Closed-walk bounds for the Γ-matrix Kitaev model on a bond-depleted square lattice, K = (3, 3, 1, 2)

Spins 3/2, each with five anticommuting Hermitian matrices Γ that square to 1, sit on an infinite square lattice with 1/5 of its bonds removed. Its 2D cell has five sites (A1, A2, B1, B2, C), and B1(1,0) is B1 shifted by (1,0) cells. Each cell's eight bonds form four symmetry classes:
class 1, K₁ = 3: B1–C, B2–C (making three-site paths)
class 2, K₂ = 3: A1–B1(1,0), A2–B2(1,0) (making dimers)
class 3, K₃ = 1: A1–A2(0,−1), A1–A2(1,−1) (making chains)
class 4, K₄ = 2: A1–B1, A2–B2 (making dimers)
A site uses a different Γ for each of its bonds in H = Σ K ΓᵢΓⱼ. Bound the ground-state energy per site, e, without assuming a flux sector.

Bounds are rounded outwards (lower ones down, upper ones up), and any percentage after “over” down. Gaps come from the printed bounds.

Kitaev's mapping turns H into free Majorana fermions with conserved bond signs uᵢⱼ = −uⱼᵢ = ±1. For the best signs, e = −⟨|ε|⟩/2, averaged over the eigenvalues ε of Mᵢⱼ = iKuᵢⱼ. Row sums show |ε| ≤ 8. The moments μₙ = ⟨εⁿ⟩ count closed walks, and odd loops cancel against their reverses. Let w₁, w₂ be the mean product of iu around these loops, from −1 (π flux) to 1:
w₁: A1–B1(1,0)–A1(1,0)–A2(1,−1), two squares a cell
w₂: A1–A2(0,−1)–B2(1,−1)–A2(1,−1)–A1(1,0)–B1(1,0), two hexagons a cell
With ΣK² = 15 at A1, 22 at B1 and 18 at C,
  μ₂ = 92/5
  μ₄ = 2768/5 + (96/5)w₁
  μ₆ = 18916 + (7488/5)w₁ + (864/5)w₂
  μ₈ = 3446112/5 + (454848/5)w₁ + (88704/5)w₂ + (55872/5)v
where −1 ≤ v ≤ 1 averages the five further loops a cell that 8 steps can trace.

Cauchy–Schwarz gives e ≥ −√μ₂/2 ≥ −2.1448. An even polynomial that touches t = |ε| from above at 5/2 and 6 uses more:
  314100 + 76981t² − 1592t⁴ + 16t⁶ − 294780t = (2t − 5)²(t − 6)²(349 + 68t + 4t²) ≥ 0.
Averaging gives 294780⟨|ε|⟩ ≤ 5759376/5 − (33024/5)w₁ + (13824/5)w₂, which is at most 5806224/5, at w₁ = −1 and w₂ = 1. So e ≥ −241926/122825 > −1.9697.

For a trial sector, take u = 1 along each bond as listed, but −1 on B1–C, A1–A2(0,−1) and A1(0,1)–A2, repeated by (2,0) and (1,−1). Then w₁ = −1 and w₂ = 1, and this sector has μ₄ = 2672/5 and μ₆ = 87956/5. Hölder's inequality gives e ≤ −√(μ₂³/μ₄)/2 ≤ −1.7071, and polynomials under |ε| of degree 8, 12 and 60 give −1.8679, −1.8900 and −1.9258. An uncertified band sum is −1.9265.

Any even polynomial above |ε| on [0, 8] bounds e from below once every loop is given its worst flux. A linear program picks one of each degree, and Sturm's theorem checks it. The last two columns describe the uncertified optimum, and like the gap they use the loop relations.
degree | loop types | e ≥ | with loop relations | relative gap to −1.9258 | touches at t | w₁, w₂
2 | 0 | −2.1448 | −2.1448 | 11% | 4.3 | –
4 | 1 | −2.0606 | −2.0606 | 7.0% | 3.8, 8.0 | −1
6 | 2 | −1.9685 | −1.9685 | 2.2% | 2.4, 5.8 | −1, 1
8 | 5 | −1.9630 | −1.9625 | 1.9% | 2.3, 5.7, 8.0 | −1, 1
10 | 11 | −1.9473 | −1.9439 | 0.94% | 1.7, 4.0, 6.0 | −0.94, 1
12 | 33 | −1.9460 | −1.9403 | 0.75% | 1.5, 3.7, 5.9, 8.0 | −1, 1
14 | 98 | −1.9444 | −1.9338 | 0.42% | 1.2, 3.3, 5.6, 6.1 | −0.98, 1
The 5060 loop relations at degree 14 are among the linear inequalities that follow when two loops' signs fix that of a third.

The best lower bound is the table's entry for degree 14 with loop relations, from a separate polynomial that isn't printed. So −1.9338 ≤ e ≤ −1.9258. At degree 14 with the loop relations, w₁ ≥ −0.61 would force e ≥ −1.9256, so over 80% of those squares have π flux; and w₂ ≤ 0.51 would force e ≥ −1.9255, so over 75% of those hexagons have zero flux.